Cutting planes from counting electrons and coupling spins: the valence electrons of VH⁺ with its V–H bond stretched to 3.75 Å

VH⁺, with its V–H bond stretched from 1.68 to 3.75 Å. It lies along z. We keep 5 electrons in 7 localized ROHF/def2-TZVP orbitals of the doublet, and freeze the other 18. Filled in the mean field: 1 = dyz(V), 2 = d(V). Half filled: 3 = s(H). Empty: 4 = s(V), 5 = dxy(V), 6 = dxz(V), 7 = d′(V).

H = Σ h_pq E_pq + ½ Σ (pq|rs)(E_pq E_rs − δ_qr E_ps), where E_pq = a_p†a_q + b_p†b_q, and a and b annihilate up and down electrons. Our bounds are for this finite model, defined by these rounded integrals, with h_pq = h_qp, (pq|rs) = (qp|rs) = (rs|pq) and all others zero. All energies are in millihartree.
h11 = −2527, h22 = −2525, h33 = −1211, h44 = −1539, h55 = −2541, h66 = −2544, h77 = −2544, h23 = −16, h24 = 6, h27 = 2, h34 = −32, h37 = −18, h47 = 2
(11|11) = 663, (11|22) = 606, (11|33) = 143, (11|44) = 308, (11|55) = 621, (11|66) = 621, (11|77) = 644, (22|22) = 663, (22|33) = 141, (22|44) = 308, (22|55) = 636, (22|66) = 636, (22|77) = 613, (33|33) = 622, (33|44) = 143, (33|55) = 140, (33|66) = 143, (33|77) = 144, (44|44) = 242, (44|55) = 308, (44|66) = 308, (44|77) = 308, (55|55) = 680, (55|66) = 628, (55|77) = 628, (66|66) = 680, (66|77) = 628, (77|77) = 680
(12|12) = 29, (14|14) = 9, (15|15) = 25, (16|16) = 25, (17|17) = 14, (24|24) = 9, (25|25) = 18, (26|26) = 18, (27|27) = 29, (34|34) = 4, (45|45) = 9, (46|46) = 9, (47|47) = 9, (56|56) = 26, (57|57) = 26, (67|67) = 26
(11|23) = 6, (11|24) = −6, (11|34) = 8, (11|37) = 5, (11|47) = −2, (22|23) = 8, (22|24) = 3, (22|34) = 8, (22|37) = 4, (22|47) = −2, (33|23) = −5, (33|24) = −2, (33|27) = −2, (33|34) = −36, (33|37) = −10, (33|47) = 6, (44|23) = 2, (44|34) = 5, (44|37) = 2, (44|47) = −1, (55|23) = 7, (55|24) = 1, (55|27) = 13, (55|34) = 8, (55|37) = 5, (55|47) = −5, (66|23) = 7, (66|24) = 1, (66|27) = −13, (66|34) = 8, (66|37) = 4, (66|47) = 2, (77|23) = 7, (77|24) = −5, (77|34) = 8, (77|37) = 5, (77|47) = −2
(12|14) = −5, (12|56) = −13, (14|56) = 4, (15|26) = 7, (15|46) = 3, (15|67) = 12, (16|25) = 7, (16|45) = 4, (16|57) = −11, (25|45) = 2, (25|57) = −7, (26|46) = 2, (26|67) = 7, (27|47) = −4, (34|37) = 1, (45|57) = −3, (46|67) = 3

How far can a lower bound on the energy E of the lowest doublet be raised by linear inequalities that can be derived by hand, with no new matrix conditions? The variational 2-RDM (two-electron reduced density matrix) lower bound, or bootstrap, is a semidefinite program. Its unknowns are the one- and two-body moments (expectation values), and it minimizes ⟨H⟩ under conditions that the true state meets. The moments that it finds, the minimizer, need not be those of any state. They can be taken real, and averaged over spin rotations and the changes of orbitals' signs that leave H unchanged. For an open shell, averaging over rotations makes the program smaller but the bound weaker. We start with the sum rules ⟨N⟩ = 5, ⟨E_pq N⟩ = 5⟨E_pq⟩ and ⟨S²⟩ = ¾, and with ⟨O†O⟩ ≥ 0 for every O that removes two electrons (the P condition), adds two (Q) or moves one (G). At each step we try several further conditions, and keep the cheapest that gains at least three quarters as much as the best.

For orbital 1, say, n1 = E11, m1 = 2 − n1, q1 = n1 − 1, S1 is its spin, and z1, s1 and d1 project on zero, single and double occupation. A configuration lists the number of electrons in each orbital. The upper bound comes from a truncated configuration-interaction (CI) trial state, here CI in the configurations 1210001, 0210110 and 2010110, at −7100.917. Its main configurations, with their weights rounded down, are 1210001 56.9%, 2010110 30.1%, 0210110 12.8%. We build several such states with the help of full CI, which is affordable here, and pick one with a small error. Full CI also guides the search, by showing how much is left to gain. Numbers are computed in floating point unless they are called proved. Proved bounds are rounded outwards. Unproved energies and gains can be off by 1 in their last digit, as we round them so that they add up. Working uses the printed numbers, an expectation value given without working uses the unrounded moments, and a 0 may be a small number rounded.

Step 1. P, Q and G give −7163.815, which leaves a gap of 62.898. We show a few of the moments, rounded, in units of 10⁻³. We mostly pick ones that differ a lot from the trial state's, or that a test below depends on.
moment | meaning | trial state | minimizer
m2 | holes in d(V) | 603 | 1161
q3 | excess electrons in s(H) | 0 | 15
q3n4 | excess electrons in s(H) times electrons in s(V) | 0 | −42
S2·S3 | spin correlation of d(V) and s(H) | 0 | −295
S3·S6 | spin correlation of s(H) and dxz(V) | −215 | −375
E72 | an electron from d(V) to d′(V) | 0 | 9
E71E56 | electrons from dyz(V) to d′(V) and from dxz(V) to dxy(V) | 0 | 223
Against the trial state, the minimizer changes the terms of H that move no electrons by −36.56. Among the others, it saves most on moving an electron from d(V) to d′(V) (−6.46), then two electrons from dyz(V) and dxz(V) to dxy(V) and d′(V) (−4.77), then two electrons from d(V) and dxy(V) to dyz(V) and dxz(V) (−3.86).

To find the numbered tests, we scan thousands of simple inequalities at the minimizer, and pick a few that it breaks, favouring short ones with a large estimated gain. For contrast, we sometimes add one that it meets.

(1) X = 2 q3 + n4 takes integer values, so X² ≥ X.
⟨X⟩ = ⟨2 q3 + n4⟩ = 2(15) + 147 = 177
⟨X²⟩ = ⟨4 + n4 − 4 s3 + 2 d4 + 4 q3n4⟩ = 4000 + 147 − 4(982) + 2(0) + 4(−42) = 51
⟨½X(X − 1)⟩ = ½(51) − ½(177) = −63, which is impossible. The trial state gives 0.

(2) Let T = S1 + S3 + S7, the spin of dyz(V), s(H) and d′(V), and X = s3 − s1 − s7. If just 3 is singly occupied, X = 1 and a spin is left over, so T² ≥ ¾. Otherwise X ≤ 0. So T² ≥ ¾X.
⟨T² − ¾X⟩ = ⟨(3/2) s1 + (3/2) s7 + 2 S1·S3 + 2 S1·S7 + 2 S3·S7⟩ = (3/2)(294) + (3/2)(498) + 2(−142) + 2(−11) + 2(−328) = 226, so it holds. The trial state gives 855.

(3) While s(H) holds one electron, the other orbitals have spin 0 or 1, to make ½ in all. Then S3·S = ½(S² + S3² − (S − S3)²) is ¾ or −¼. So S3·S ≥ −¼ s3.
⟨S3·S⟩ = ⟨¾ s3 + S1·S3 + S2·S3 + S3·S4 + S3·S5 + S3·S6 + S3·S7⟩ = ¾(982) + (−142) + (−295) + 23 + (−351) + (−375) + (−328) = −731.5
⟨¼ s3 + S3·S⟩ = ¼(982) + (−731.5) = −486, which is impossible. The trial state gives 0.

(4) Let T = S3 + S4, the spin of s(H) and s(V), and R = S − T. They must couple to spin ½, so T·S = ½(S² + T² − R²) is 0 if T² = 0, and otherwise has these ranges: T² = ¾, −¼ to ¾; T² = 2, −½ to 1. So T² + 3 T·S ≥ 0.
⟨T²⟩ = ⟨¾ s3 + ¾ s4 + 2 S3·S4⟩ = ¾(982) + ¾(147) + 2(23) ≈ 893
⟨T·R⟩ = ⟨S1·S3 + S2·S3 + S3·S5 + S3·S6 + S3·S7 + S1·S4 + S2·S4 + S4·S5 + S4·S6 + S4·S7⟩ = −142 + (−295) + (−351) + (−375) + (−328) + (−17) + (−16) + (−91) + (−42) + (−37) = −1694
With T·S = T² + T·R, ⟨T² + 3 T·S⟩ = ⟨4 T² + 3 T·R⟩ = 4(893) + 3(−1694) = −1510, which is impossible. The trial state gives 0.

A condition's cost is its number of Lagrange multipliers: one for an equation or inequality, and r(r + 1)/2 for each spin block with r rows, which makes 3724 for P, Q and G. Its gain is the rise in the bound when we add it and solve again.
condition | cost | gain
(1) alone | 1 | 2.480
(3) alone | 1 | 11.309
(4) alone | 1 | 9.496
(3) for every choice of orbitals | 7 | 13.362
(4) for every choice of orbitals | 21 | 10.630
(1) for every choice of orbitals | 42 | 2.480
(2) for every choice of orbitals | 105 | 0.000
We keep (3) alone, and the gap falls to 51.589.

Step 2.
moment | meaning | trial state | minimizer
S1·S3 | spin correlation of dyz(V) and s(H) | −285 | 16
S2·S3 | spin correlation of d(V) and s(H) | 0 | −291
S4·S5 | spin correlation of s(V) and dxy(V) | 0 | −138
S4·S6 | spin correlation of s(V) and dxz(V) | 0 | −124
E51E76 | electrons from dyz(V) to dxy(V) and from dxz(V) to d′(V) | 0 | −346

(5) While s(V) holds one electron, the other orbitals have spin 0 or 1, to make ½ in all. Then S4·S = ½(S² + S4² − (S − S4)²) is ¾ or −¼. So S4·S ≥ −¼ s4.
⟨S4·S⟩ = ⟨¾ s4 + S1·S4 + S2·S4 + S3·S4 + S4·S5 + S4·S6 + S4·S7⟩ = ¾(192) + (−48) + (−28) + (−7) + (−138) + (−124) + (−98) = −299
⟨¼ s4 + S4·S⟩ = ¼(192) + (−299) = −251, which is impossible. The trial state gives 0.

(6) An odd number of electrons in s(V) and dxy(V) leaves a net spin. With Y = 2 q3 + n4 + n5 − 1 and T = S4 + S5, Y + 2Tz is odd, so its square is at least 1, and averaging over rotations gives 3Y² + 4T² ≥ 3.
⟨Y²⟩ = ⟨5 − 4 q3 − n4 − n5 − 4 s3 + 2 d4 + 2 d5 + 4 q3n4 + 4 q3n5 + 2 n4n5⟩ = 5000 − 4(20) − 195 − 723 − 4(976) + 2(1) + 2(22) + 4(−53) + 4(−5) + 2(190) = 292
⟨T²⟩ = ⟨¾ s4 + ¾ s5 + 2 S4·S5⟩ = ¾(192) + ¾(678) + 2(−138) = 376.5
⟨3Y² + 4T² − 3⟩ = 3(292) + 4(376.5) − 3000 = −618, which is impossible. The trial state gives 0.

(7) The spin of s(V) can't pair fully with dyz(V), dxy(V), dxz(V) and d′(V) at once. They have spin j ≤ 2, and its product with a spin ½ is at least −(j + 1)/2. So S4·(S1 + S5 + S6 + S7) ≥ −(3/2) s4.
⟨(3/2) s4 + S1·S4 + S4·S5 + S4·S6 + S4·S7⟩ = (3/2)(192) + (−48) + (−138) + (−124) + (−98) = −120, which is impossible. The trial state gives 0.

condition | cost | gain
(5) alone | 1 | 2.053
(6) alone | 1 | 0.496
(7) alone | 1 | 0.648
(4) alone | 1 | 1.885
(5) for every choice of orbitals | 7 | 2.053
(4) for every choice of orbitals | 21 | 1.885
(6) for every choice of orbitals | 105 | 1.063
The last addition has cut the gain of (4) for every choice of orbitals from 10.630 to 1.885. We keep (5) alone, and the gap falls to 49.536.

Step 3.
moment | meaning | trial state | minimizer
m2 | holes in d(V) | 603 | 1145
q1m2 | excess electrons in dyz(V) times holes in d(V) | 603 | −444
q1n7 | excess electrons in dyz(V) times electrons in d′(V) | 0 | −619
S1·S3 | spin correlation of dyz(V) and s(H) | −285 | 21
E51E76 | electrons from dyz(V) to dxy(V) and from dxz(V) to d′(V) | 0 | −393

(8) An orbital that is empty or doubly occupied acts as a spin ½ (Anderson's pseudospin), which adding a pair flips. W = ¼[(n1 − 1)(n2 − 1) − (E12² + E21²)] is a product of the pseudospins of dyz(V) and d(V). It is ¼ or −¾ if neither is singly occupied, and otherwise 0. So W ≤ ¼(1 − s2).
⟨¼(1 − s2) − W⟩ = ⟨¼ − ¼ q1 − ¼ m2 + ½ z2 + ¼ q1m2 + ½ E12²⟩ = 250 − ¼(−163) − ¼(1145) + ½(384) + ¼(−444) + ½(−311) = −70, which is impossible. The trial state gives 161. Mixing in 70/231 ≈ 30% of the trial state would repair it, so alone it can close at most that much of the gap.

(9) X = q1 + n7, the electrons in dyz(V) and d′(V) less 1, takes integer values, so X² ≥ X.
⟨X⟩ = ⟨q1 + n7⟩ = −163 + 725 = 562
⟨X²⟩ = ⟨1 + n7 − s1 + 2 d7 + 2 q1n7⟩ = 1000 + 725 − 294 + 2(112) + 2(−619) = 417
⟨½X(X − 1)⟩ = ½(417) − ½(562) = −72.5, which is impossible. The trial state gives 128. So alone it can close at most 72.5/200.5 ≈ 36% of the gap.

A triangle inequality says that the probabilities of an occupation pattern on three spin orbitals and of its opposite have a nonnegative sum.
condition | cost | gain
(8) alone | 1 | 0.080
(9) alone | 1 | 0.496
(4) alone | 1 | 0.000
(9) for every choice of orbitals | 21 | 3.701
(4) for every choice of orbitals | 21 | 0.000
(8) for every choice of orbitals | 42 | 0.081
all triangle inequalities | 728 | 2.803
We keep (9) for every choice of orbitals, and the gap falls to 45.835.

In one more step we solve with 6 conditions, but the one that we would keep narrows the gap by under 1%. We stop without it.

Erdahl's T1 condition is ⟨O†O + OO†⟩ ≥ 0 for any sum O of products of three annihilators. The three-body terms cancel. T2 is like T1, but for products of a creator followed by two annihilators. T2′ extends T2 by letting each of its two squares add its own single annihilators, on any of the same orbitals, to O.
These three additions cost 23, and close 27% of the gap. Leaving out each addition in turn would lose 13.155, 0.112 and 3.701. For comparison, P, Q and G would leave 54.905 with all of T1 at a cost of 6958, or 21.852 with all of T2′ at a cost of 74781. On top of all of T2′, our inequalities would still gain 2.004, so it doesn't imply them all.

For the member of the multiplet with Sz = S, which S₊ annihilates, instead of the average over rotations, P, Q and G alone would cost 10675 and leave an energy gap of 50.799.

For the conditions that we kept, the Lagrange multipliers write H as a constant plus terms with nonnegative expectation values (a sum-of-squares certificate, too long to print). Rounding them and the trial state, checking in exact arithmetic and rounding the result outwards proves −7146.753 ≤ E ≤ −7100.916.
Evaluating the certificate in the trial state shows where the remaining gap is, rounded so as to add up: 9.536 in P, 0.011 in Q, 33.617 in G and 2.671 in (9) for every choice of orbitals. The other conditions have under 0.001 each. Full CI gives −7105.898, so 4.981 of the gap is the trial state's own error.